First hole band in a continuum model of alternately twisted trilayer MoTe₂ at 4.5°, with a 20 meV bias

Take a moiré period of 4.5 nm and a mass of 0.6 mₑ, rounded so that a wave p = (h, j), in reciprocal vectors 60° apart, costs 165|p|² = 165(h² + hj + j²) meV. Summing over g = (1, 0), (−1, 1), (0, −1), and with illustrative couplings, one valley's holes see −10 Σ cos(g·r + 128°) + 10 in layer 1, −20 Σ cos(g·r − 128°) in layer 2 and −10 Σ cos(g·r + 128°) − 10 in layer 3. Tunnelling out of layer 2 multiplies by −18 Σ exp(iq·r), over q = (−1/3, −1/3), (2/3, −1/3), (−1/3, 2/3). Bloch vector k has p = k + G + K in layers 1 and 3 and k + G − K in layer 2, with K = (1/3, 1/3). G is any reciprocal vector. With bands E₁(k) ≤ E₂(k) ≤ …, bound the first one's width W and the gap Δ = min E₂ − max E₁, and test whether the band is topological.

Bounds not marked as approximate are rounded outwards (lower ones down, upper ones up), scaled squared distances up and margins down. Percentages and bounds on W and Δ come from the printed numbers.

The potential is at least −59.5 and the tunnelling at most 76.4 in norm, so H ≥ 165|p|² − 135.9. Using that on the waves beyond a cutoff, in the Schur complement, gives a lower matrix to set against Ritz's. At Γ and ±K, combine each wave with its turns by 120°, which takes (1, 0) to (−1, 1), and by 240°, weighted by 1, ωᵐ and ω²ᵐ, with ω = exp(2πi/3). H conserves this rotation index m, and the waves with |p|² ≤ 1/3 give these small matrices:

k | m | layer: diagonal entry | size of coupling | lowest level ≤ | with more waves
Γ | 0 | 1: 55 + 10 − 10 cos 128° ≈ 71.16; 2: 55 − 20 cos 128° ≈ 67.31; 3: 55 − 10 − 10 cos 128° ≈ 51.16 | 36, 36 | 12.2 | [10.6, 10.7]
Γ | 1 | 1: 55 + 10 − 10 cos 248° ≈ 68.75; 2: 55 − 20 cos 248° ≈ 62.49; 3: 55 − 10 − 10 cos 248° ≈ 48.75 | 18, 18 | 33.0 | [27.9, 28.0]
Γ | 2 | 1: 55 + 10 − 10 cos 8° ≈ 55.10; 2: 55 − 20 cos 8° ≈ 35.19; 3: 55 − 10 − 10 cos 8° ≈ 35.10 | 18, 18 | 13.0 | [11.8, 11.9]
K | 0 | 1: 55 + 10 − 10 cos 128° ≈ 71.16; 2: 0; 3: 55 − 10 − 10 cos 128° ≈ 51.16 | 18√3, 18√3 | −23.3 | [−25.1, −25.0]
K | 1 | 1: 55 + 10 − 10 cos 8° ≈ 55.10; 3: 55 − 10 − 10 cos 8° ≈ 35.10 | 0 | 35.1 | [29.2, 29.3]
K | 2 | 1: 55 + 10 − 10 cos 248° ≈ 68.75; 3: 55 − 10 − 10 cos 248° ≈ 48.75 | 0 | 48.8 | [41.4, 41.5]
−K | 0 | 1: 10; 2: 55 − 20 cos 128° ≈ 67.31; 3: −10 | 18√3, 18√3 | −25.0 | [−26.0, −25.9]
−K | 1 | 2: 55 − 20 cos 8° ≈ 35.19 | – | 35.2 | [24.5, 24.6]
−K | 2 | 2: 55 − 20 cos 248° ≈ 62.49 | – | 62.5 | [49.5, 49.6]

In the whole zone |k| ≤ 1/√3, and one lower matrix serves for all levels below 31 if the omitted waves lie higher:

waves | omitted waves at least | upper − lower for E₁ and E₂ at the corners
36 | 165(√(13/3) − 1/√3)² − 135.9 ≈ 237 | up to about 0.074
63 | 165(√(19/3) − 1/√3)² − 135.9 ≈ 485 | up to about 0.0023

The rotations and a mirror with complex conjugation leave 1/6 of the zone, a triangle with corners Γ = (0, 0), K′ = (2/3, −1/3) and K = (1/3, 1/3) (K′ is equivalent to −K). Cut it into cells, and let μ ≤ E₁ be the lower matrix's least eigenvalue. For any point c, μ − 165|k − c|² is concave in k, so its least value at the corners bounds the whole cell. With rounded entries, four triangles give E₁ ≥ −31.4:

corners | μ there | c | 165 × squared distance to c | least difference
Γ, (1/3, −1/6), (1/6, 1/6) | 10.6, −15.9, −15.5 | (0.25, 0) | 10.4, 3.5, 3.5 | −19.4
(1/6, 1/6), (1/3, −1/6), K | −15.5, −15.9, −25.1 | (0.33, 0.14) | 3.9, 15.4, 6.3 | −31.4
(1/3, −1/6), (1/2, 0), K | −15.9, −21.5, −25.1 | (0.33, 0.14) | 15.4, 4.1, 6.3 | −31.4
(1/3, −1/6), K′, (1/2, 0) | −15.9, −26.0, −21.5 | (0.61, −0.22) | 10.7, 1.6, 6.0 | −27.6

From above, freeze each cell's lowest state at its centre. Its energy is convex in k, so the corners prove E₁ ≤ 13.5:

corners | frozen state's energy there
Γ, (1/6, −1/12), (1/6, 1/6) | 13.5, 1.6, −11.2
(1/6, −1/12), (1/3, −1/6), (1/6, 1/6) | −1.6, −11.6, −5.5
(1/6, 1/6), (1/3, −1/6), K | −14.2, 1.4, −19.7
(1/3, −1/6), K′, K | −12.2, −16.0, 2.3

E₂ is bounded from below like E₁, after adding to the lower matrix a large multiple of the projector on the centre's lowest state, which has rank one. Conversely, E₁ ≤ −25.939 at K′, E₁ ≥ 10.654 at Γ and E₂ ≤ 1.924 at K′, so Δ ≤ −8.730 and W ≥ 36.593. The slack is the distance to that, as a share of it. Now bisect the worst cell repeatedly, each half keeping its parent's bound if that is better. Here the corner values and distances aren't rounded.

triangles, at most | min E₁ ≥ | max E₁ ≤ | min E₂ ≥ | W ≤ | slack | time
4 | −31.3 | 13.5 | −0.5 | 44.8 | 22% | 0.1 s
16 | −25.942 | 10.685 | 1.923 | 36.627 | 0.093% | 0.6 s

So 36.593 ≤ W ≤ 36.627 and −8.762 ≤ Δ ≤ −8.730 meV. The bands overlap in energy, so these bounds don't show that band 1 is separate, or decide its Chern number.

As the phase varies from its 128°, these are the lowest state's m and the least margin by which it lies below the next:

phase | Γ | K | −K
10° | 0, by 46 | 0, by 77 | 0, by 38
40° | 0, by 36 | 0, by 71 | 0, by 36
70° | 0, by 22 | 0, by 63 | 0, by 32
100° | 0, by 9.4 | 0, by 57 | 0, by 29
130° | 0, by 0.81 | 0, by 54 | 0, by 27
160° | 2, by 0.80 | 0, by 54 | 0, by 26

So bands 1 and 2 touch at Γ between 130 and 160°.